A moment hierarchy for spins 1 on a 12-site fragment of the face-centred cubic lattice

All 12 sites have spin s = 1. H = Σ J Sᵢ·Sⱼ over 17 bonds:
J = 1 on 1–2, 1–7, 2–7, 2–8, 3–5, 3–9, 4–5, 4–8, 4–9, 4–10, 5–9, 5–11, 6–11, 6–12, 8–9, 8–10, 11–12
It has 531,441 states and 8 site symmetries. Enclose its ground-state energy E₀.

Bounds are rounded outwards (lower ones down, upper ones up). Gaps and percentages come from the printed bounds.

Luttinger–Tisza. As a matrix, J + diag(μ) ⪰ 0 for μ = 1.01 on {1,6,7,12}, 2.01 on {2,11}, 1.65 on {3,10}, 2.08 on {4,9} and 2.4 on {5,8}. Then H + ½Σ μSᵢ² is a sum of squares, and E₀ ≥ −½Σ μ s(s+1) = −½(4×1.01×2 + 2×2.01×2 + 2×1.65×2 + 2×2.08×2 + 2×2.4×2) ≥ −20.320. With s² instead, unentangled states have ⟨H⟩ ≥ −10.160.

Or split H into solvable pieces and their symmetry images, and add up the minima. S(A) sums the spins on the sites A:
  0.5 S(1,2,7)² ≥ 0; likewise S(6,11,12)²
  0.375 S(3,5,9)² ≥ 0; likewise S(4,8,10)²
  0.25 S₄·S(9,10) ≥ −0.25×1×(2 + 1) = −0.75; likewise S₉·S(3,4)
  0.125 S(4,5,9)² ≥ 0; likewise S(4,8,9)²
  0.25 S₅·S(3,11) ≥ −0.25×1×(2 + 1) = −0.75; likewise S₈·S(2,10)
  0.75 S₅·S(4,11) ≥ −0.75×1×(2 + 1) = −2.25; likewise S₈·S(2,9)
Pairs in several pieces get their full J: 0.75 + 0.25 = 1 on 2–8, 3–5, 3–9, 4–5, 4–8; 4×0.25 = 1 on 4–9 (and pairs equivalent by symmetry). Subtract the squares' s(s+1) terms, 6×2 = 12. So E₀ ≥ −2×0.75 − 2×0.75 − 2×2.25 − 12 = −19.5. Luttinger–Tisza's optimum would make 0.75 S₅·S(4,11) ≈ −2.90, below its minimum.

Singlets on 1–7, 2–8, 3–9, 4–10, 5–11, 6–12 give E₀ ≤ −6×2 = −12.

Matrix-product states of spin 0 keeping 10, 30 and 51 multiplets (0.7 s) certify E₀ ≤ −15.267, −15.268 and −15.268. From below, minimize ⟨H⟩ over moments that obey ⟨O†O⟩ ≥ 0 for O in a growing span of operators, and two commutator conditions that any ground state meets. Quadratics are Sᵢ·Sⱼ, Sᵢ×Sⱼ and the symmetric traceless tensors SᵢᵃSⱼᵇ (also with i = j). Gaps are relative to the best trial energy, −15.268:
  the identity and the 12 spins, which is Luttinger–Tisza with the best μ (26 moments, <0.1 s): E₀ ≥ −20.233, gap 33%
  + quadratics on the 17 bonds (226 moments, <0.1 s): E₀ ≥ −15.800, gap 3.5%
  + quadratics on 32 pairs within distance 2 (448 moments, 0.2 s): E₀ ≥ −15.608, gap 2.2%
  + quadratics on all 66 pairs (654 moments, 0.5 s): E₀ ≥ −15.561, gap 1.9%
  + ⟨[H, Sᵢ·Sⱼ×Sₖ]⟩ = 0 (654 moments, 0.4 s): E₀ ≥ −15.539, gap 1.8%
  + ⟨[O†, [H, O]]⟩ ≥ 0 (654 moments, 2 s): E₀ ≥ −15.486, gap 1.4%
  + Sᵢ(Sⱼ·Sₖ) and Sᵢ·Sⱼ×Sₖ on connected sites (1873 moments, 5 s): E₀ ≥ −15.290, gap 0.14%
So −1.2742 ≤ E₀/12 ≤ −1.2723. Entanglement gains at least −10.16 + 15.268 = 5.108, and the enclosure's width, 0.022, is 0.43% of that.

The quadratics gain 4.672 in reaching −15.561. That bound falls to −15.845 (6% of the gain lost) without Sᵢ·Sⱼ, falls to −17.653 (45% of the gain lost) without Sᵢ×Sⱼ and falls to −15.586 (under 1% of the gain lost) without the tensors.

Uncertified mean ⟨Sᵢ·Sⱼ⟩ in the last relaxation (trial state in brackets), for 28 of the 66 pairs:
  distance 1: −0.865 (−0.868) on 4 pairs like 1–2, −1.003 (−1.000) on 2 pairs like 1–7, −1.143 (−1.143) on 2 pairs like 2–8, −1.314 (−1.321) on 2 pairs like 3–5, −1.248 (−1.228) on 2 pairs like 3–9, −1.273 (−1.277) on 2 pairs like 4–5, 0.583 (0.587) on 2 pairs like 4–8
  distance 2: 0.434 (0.440) on 4 pairs like 1–8
  distance 3: 0.236 (0.238) on 4 pairs like 1–4
  distance 4: 0.258 (0.256) on 4 pairs like 1–3
The pieces' gap of 28% arises as the trial state's unrounded correlations give 0.5 S(1,2,7)² ≈ 0.26 against 0, 0.375 S(3,5,9)² ≈ 0.78 against 0, 0.25 S₄·S(9,10) ≈ −0.57 against −0.75, 0.125 S(4,5,9)² ≈ 0.32 against 0, 0.25 S₅·S(3,11) ≈ −0.62 against −0.75 and 0.75 S₅·S(4,11) ≈ −1.81 against −2.25.

With ⟨H⟩ at most the trial energy, quadratics and commutators certify that in any ground state ⟨Sᵢ·Sⱼ⟩, averaged over the 2 pairs like 4–8, is in [−0.153, 0.795], which leaves its sign open. Likewise S(S+1) ≤ 1.9, so the total spin is 0.